Three protons and three neutrons in the 0f7/2 shell with a Gaussian force: bounds on the lowest I = 6, T = 0 level

Three protons and three neutrons occupy one j = 7/2 orbit, a finite basis of 16 states, as in the simplest model of ⁴⁶V on a ⁴⁰Ca core. In MeV,
H = −2 n₀ − 1.46 n₁ − 1.5 n₂ − 1.59 n₃ − 0.9 n₄ − 1.82 n₅ − 0.44 n₆ − 3.05 n₇,
where n_J counts the pairs of angular momentum J = 0, …, 7 (isospin 1 for even J, 0 for odd). The pair energies come, scaled and rounded, from an attraction ∝ exp(−r²/μ²) that acts only in even partial waves, with μ = 2 in units of the oscillator length. Bound E, the lowest of the nine levels with total spin I = 6 and isospin T = 0.

Bounds are rounded outwards (lower ones down, upper ones up), and the certificate's collected terms down. Gaps and percentages come from the printed numbers.

⟨H⟩ depends only on the mean n_J ≥ 0, so minimizing it under any conditions that every state obeys bounds E from below. There are 6·5/2 = 15 pairs, so E ≥ 15·(−3.05) = −45.75. Written as a sum over pairs, T² fixes Y = n₀ + n₂ + n₄ + n₆ at T(T + 1)/2 + 3·6·4/8 = 9. Likewise I² fixes X = 2 n₁ + 6 n₂ + 12 n₃ + 20 n₄ + 30 n₅ + 42 n₆ + 56 n₇ at I(I + 1) + 6·4·j(j + 1) = 42 + 378 = 420. These sum rules give −33.18, at n₀ = 7, n₆ = 2 and n₇ = 6.

The square of the rank-k multipole operator (k = 2, …, 7) can't be negative. Recoupled into pairs, it is G_k = 6 + 2 Σ R_k(J) n_J ≥ 0, with R_k(J) = −8(−1)^J{7/2 7/2 J; 7/2 7/2 k} (a 6j symbol). The isovector one (k ≥ 1) is G′_k = 18 + 2 (Σ_(J even) − 3 Σ_(J odd)) R_k(J) n_J ≥ 0. The SO(5) quasi-spin Casimir gives n₀ = [(6 − v)(16 − v)/4 + t(t + 1)]/8 at seniority v and reduced isospin t. State counting allows (v, t) = (4, 1) and (6, 0), with n₀ = 1 and 0, so n₀ ≤ 1.

Of these 14 inequalities the minimum violates six. Each step imposes the violated one that raises the bound most. Only the closest runners-up are named, and bounds come from the unrounded minima.
1. G′₁ = 18 − (126 n₀ − 354 n₁ + 102 n₂ − 234 n₃ + 46 n₄ − 18 n₅ − 42 n₆ + 294 n₇)/63 is −68/3 there. Imposing G′₁ ≥ 0 gives E ≥ −27.24, at n₀ = 39/8, n₁ = 119/72, n₆ = 33/8 and n₇ = 313/72. In its place, G₇ (which was −8.0) would give −29.93, n₀ ≤ 1 would give −31.24 and G₃ (which was −7.5) would give −32.07.
2. Imposing n₀ ≤ 1 gives E ≥ −25.99, at n₀ = 1, n₁ = 119/72, n₂ = 217/48, n₆ = 167/48 and n₇ = 313/72. In its place, G₃ (which was −8.2) would give −26.22, G₅ (which was −4.8) would give −26.77 and G₇ (which was −1.2) would give −26.82.
3. G₃ = 6 − (462 n₀ + 286 n₁ + 22 n₂ − 186 n₃ − 202 n₄ + 6 n₅ + 238 n₆ − 98 n₇)/231 is −0.217 there. Imposing G₃ ≥ 0 gives E ≥ −25.97, at n₀ = 1, n₁ ≈ 1.55, n₂ = 217/48, n₃ ≈ 0.125, n₆ = 167/48 and n₇ ≈ 4.32.
Now all 14 hold. For a certificate, subtract the conditions with rounded multipliers, collect terms, and give all 15 pairs the lowest coefficient:
H ≥ H − 0.2531 G′₁ − 0.1281 (1 − n₀) − 0.09476 G₃ − 1.62 (Y − 9) − 0.01584 (X − 420)
≥ 15.9803 − 2.7962 n₀ − 2.7966 n₁ − 2.7963 n₂ − 2.7965 n₃ − 2.7349 n₄ − 2.3651 n₅ − 2.7964 n₆ − 2.7962 n₇
≥ 15.9803 − 15·2.7966 ≥ −25.97.
Leaving out one group at a time, the linear program falls to −29.91 without the G′_k, to −26.13 without seniority and to −25.99 without the odd-rank G_k, and can spare the even-rank G_k.

Trial states in this sector bound E from above. One of greatest G₂, with n_J ≈ 0.89, 0.75, 3.20, 0.98, 1.75, 0.74, 3.16, 3.53, gives E ≤ −24.30. The best I = 6, T = 0 vector in 124 determinants (20 ms), with n_J ≈ 0.92, 0.73, 3.18, 0.97, 1.75, 0.78, 3.15, 3.52, gives E ≤ −24.33. The best vector's excess of 1.64 MeV over −25.97 comes from the certificate's terms (multiplier times value in the unrounded state), led by 0.2531·3.33 for G′₁ (51%), 0.4315·0.776 for n₅ (20%), 0.09476·3.51 for G₃ (20%) and 0.0617·1.75 for n₄ (7%). The other 2% is rounding and smaller terms.

For O of the form a†a†a† (T1) or a†a†a (T2), the three-body terms of O†O + OO† ≥ 0 cancel, which leaves 37 matrix conditions on the n_J, of size ≤ 8. Step 3 violates 14, above all T2 at rank 1/2 and isospin 1/2. That one implies −98 n₀ − 83 n₁ + 6 n₂ + 130 n₃ + 130 n₄ − 2 n₅ − 69 n₆ + 52 n₇ ≥ 0, where step 3 has −199, and this cut alone gives −25.79. With all 37, a minimum (uncertified) has n_J ≈ 1.00, 0.66, 3.78, 1.04, 0.73, 0.71, 3.49, 3.59.
conditions | E ≥ | gap | time
sum rules | −33.18 | 269% | <1 ms
linear program | −25.97 | 50% | <1 ms
+ T1 | −25.89 | 47% | 20 ms
+ T2 | −24.73 | 12% | 40 ms
Gaps to the upper bound are shares of the 3.29 MeV of binding below −21.04, the mean energy of all T = 0 states. So −24.73 ≤ E ≤ −24.33 MeV, with the lower bound from the T2 row, whose own certificate isn't printed.

Adding ⟨H⟩ ≤ −24.33 and extremizing each n_J encloses its mean in the true lowest state.
J | linear program | + T1, T2
0 | 0.00 to 1.00 | 0.03 to 1.00
1 | 0.00 to 2.03 | 0.39 to 1.27
2 | 0.81 to 5.69 | 2.78 to 5.12
3 | 0.00 to 2.51 | 0.22 to 1.68
4 | 0.00 to 6.76 | 0.30 to 2.35
5 | 0.00 to 3.45 | 0.26 to 1.41
6 | 0.76 to 4.19 | 2.86 to 3.68
7 | 2.55 to 4.35 | 3.27 to 3.67
An average state of this isospin has n₂ = 45/28, so the lowest one has at least 1.7 times as many J = 2 pairs.